Model of an ion on its first red and second blue sidebands with a Stark term and a Kerr term: which of two sectors lies lower

A doublet (σz = ±1, σ₊ = σ₋† = |↑⟩⟨↓|) couples to an untruncated oscillator a. In units of a's quantum,
H = a†a + 1.5σz − 0.25σz a†a + 0.02a†²a² + 1.5(aσ₊ + a†σ₋) + 0.3(a†²σ₊ + a²σ₋).
E₁ is the lowest energy among the states that H connects to |0,↓⟩ (no quanta), and E₂ the same for |0,↑⟩. Enclose E₂ − E₁.

Bounds are rounded outwards (lower ones down, upper ones up), and pivots are rounded down. Gaps come from the printed numbers.

First sector. aσ₊ annihilates |0,↓⟩, and a†²σ₊ and a†σ₋ alternately generate |0,↓⟩, |2,↑⟩, |3,↓⟩, |5,↑⟩, |6,↓⟩, …. In this chain d(n) = ⟨n|H|n⟩ and β(n) = ⟨n−1|H|n⟩², counting sites from 0.
|3j,↓⟩: d(2j) = 3j − 1.5 + 0.25(3j) + 0.02(3j)(3j−1) = 0.18j² + 3.69j − 1.5, β(2j) = 2.25(3j).
|3j+2,↑⟩: d(2j+1) = (3j+2) + 1.5 − 0.25(3j+2) + 0.02(3j+2)(3j+1) = 0.18j² + 2.43j + 3.04, β(2j+1) = 0.09(3j+2)(3j+1).
Thus d = −1.5, 3.04, 2.37, 5.65, 6.6, 8.62, 11.19, 11.95, … and β = 0, 0.18, 6.75, 1.8, 13.5, 5.04, 20.25, 9.9, ….

Second sector. a²σ₋ annihilates |0,↑⟩, and a†σ₋ and a†²σ₊ alternately generate |0,↑⟩, |1,↓⟩, |3,↑⟩, |4,↓⟩, |6,↑⟩, ….
|3j,↑⟩: d(2j) = 3j + 1.5 − 0.25(3j) + 0.02(3j)(3j−1) = 0.18j² + 2.19j + 1.5, β(2j) = 0.09(3j)(3j−1).
|3j+1,↓⟩: d(2j+1) = (3j+1) − 1.5 + 0.25(3j+1) + 0.02(3j+1)(3j) = 0.18j² + 3.81j − 0.25, β(2j+1) = 2.25(3j+1).
Thus d = 1.5, −0.25, 3.87, 3.74, 6.6, 8.09, 9.69, 12.8, … and β = 0, 2.25, 0.54, 9, 2.7, 15.75, 6.48, 22.5, ….

In the first sector, ψ = (50, −8, 5, −1) has Σψ² = 2590 and Σdψ² = −3750 + 194.56 + 59.25 + 5.65 = −3490.54, and the links subtract 2(400√0.18 + 40√6.75 + 5√1.8) ≥ 560.6, so ⟨H⟩ ≤ (−3490.54 − 560.6)/2590 ≤ −1.564. For any weight q > 0, a link can lower the energy by at most qψ(n)² + (β/q)ψ(n−1)², by a completed square. So H ≥ diag R, with R(n) = d(n) − q(n) − β(n+1)/q(n+1) and q(0) = 0. In the second sector, q(2j) = 0.75(3j) and q(2j+1) = 0.75(3j+1) give
R(2j) = 0.18j² + 2.19j + 1.5 − 0.75(3j) − 3 = 0.18j² − 0.06j − 1.5,
R(2j+1) = 0.18j² + 3.81j − 0.25 − 0.75(3j+1) − 0.12(3j+2) = 0.18j² + 1.2j − 1.24.
Beyond site 4, R(n) ≥ R(6) = −0.06 ≥ x = −1.246, so there the pivots of H − x, eliminated inwards by p(n) = d(n) − x − β(n+1)/p(n+1), are at least q(n). From q(5) = 5.25, rounding down:
p(4): 7.846 − 15.75/5.25 → 4.846
p(3): 4.986 − 2.7/4.846 → 4.428
p(2): 5.116 − 9/4.428 → 3.083
p(1): 0.996 − 0.54/3.083 → 0.82
p(0): 2.746 − 2.25/0.82 → 0.002
All are positive, so E₂ ≥ −1.246 > −1.564 ≥ E₁.

Conversely, for E₂, ψ = (55, −100, 23, −15, 3) has Σψ² = 13788 and Σdψ² = 4537.5 − 2500 + 2047.23 + 841.5 + 59.4 = 4985.63, and the links subtract 2(5500√2.25 + 2300√0.54 + 345√9 + 45√2.7) ≥ 22098, so ⟨H⟩ ≤ (4985.63 − 22098)/13788 ≤ −1.241. For E₁, q(2j) = 1.25(3j) and q(2j+1) = 3j+2 give
R(2j) = 0.18j² + 3.69j − 1.5 − 1.25(3j) − 0.09(3j+1) = 0.18j² − 0.33j − 1.59,
R(2j+1) = 0.18j² + 2.43j + 3.04 − (3j+2) − 1.8 = 0.18j² − 0.57j − 0.76.
Beyond site 3, R(n) ≥ R(4) = −1.53 ≥ x = −1.567, and from q(4) = 7.5:
p(3): 7.217 − 13.5/7.5 → 5.417
p(2): 3.937 − 1.8/5.417 → 3.604
p(1): 4.607 − 6.75/3.604 → 2.734
p(0): 0.067 − 0.18/2.734 → 0.001
Hence 0.318 ≤ E₂ − E₁ ≤ −1.241 + 1.567 = 0.326.

With more digits, and the two gaps' sum relative to the splitting of about 0.323:
last site kept | E₁ | E₂ | both gaps/splitting | decided | time
1 | [−1.74, −1.53] | [−1.38, −1.11] | 1.5 | yes | 7 ms
2 | [−1.5663, −1.5623] | [−1.31, −1.19] | 0.38 | yes | 7 ms
4 | [−1.565863, −1.565763] | [−1.2450, −1.2411] | 0.012 | yes | 7 ms
5 | [−1.565858, −1.565839] | [−1.24300, −1.24274] | 8.6e-4 | yes | 9 ms
7 | [−1.56585638, −1.56585618] | [−1.2429257, −1.2429222] | 1.1e-5 | yes | 10 ms
So 0.3229304 ≤ E₂ − E₁ ≤ 0.3229342 from the last row, against 1.25 without the coupling. The last row's upper states have ⟨a†a⟩ ≈ 0.0875 and ⟨σz⟩ ≈ −0.952, against ⟨a†a⟩ ≈ 0.924 and ⟨σz⟩ ≈ −0.484 (uncertified).

With the couplings scaled by λ:
λ | E₂ − E₁
0.25 | [1.16, 1.17]
0.5 | [0.952, 0.953]
0.75 | [0.659, 0.660]
1 | [0.322, 0.323]
1.25 | [−0.0126, −0.0125]
1.5 | [−0.122, −0.121]
2 | [0.000873, 0.000874]
Both levels are continuous in λ, so they cross between λ = 1 and 1.25, and again between 1.5 and 2.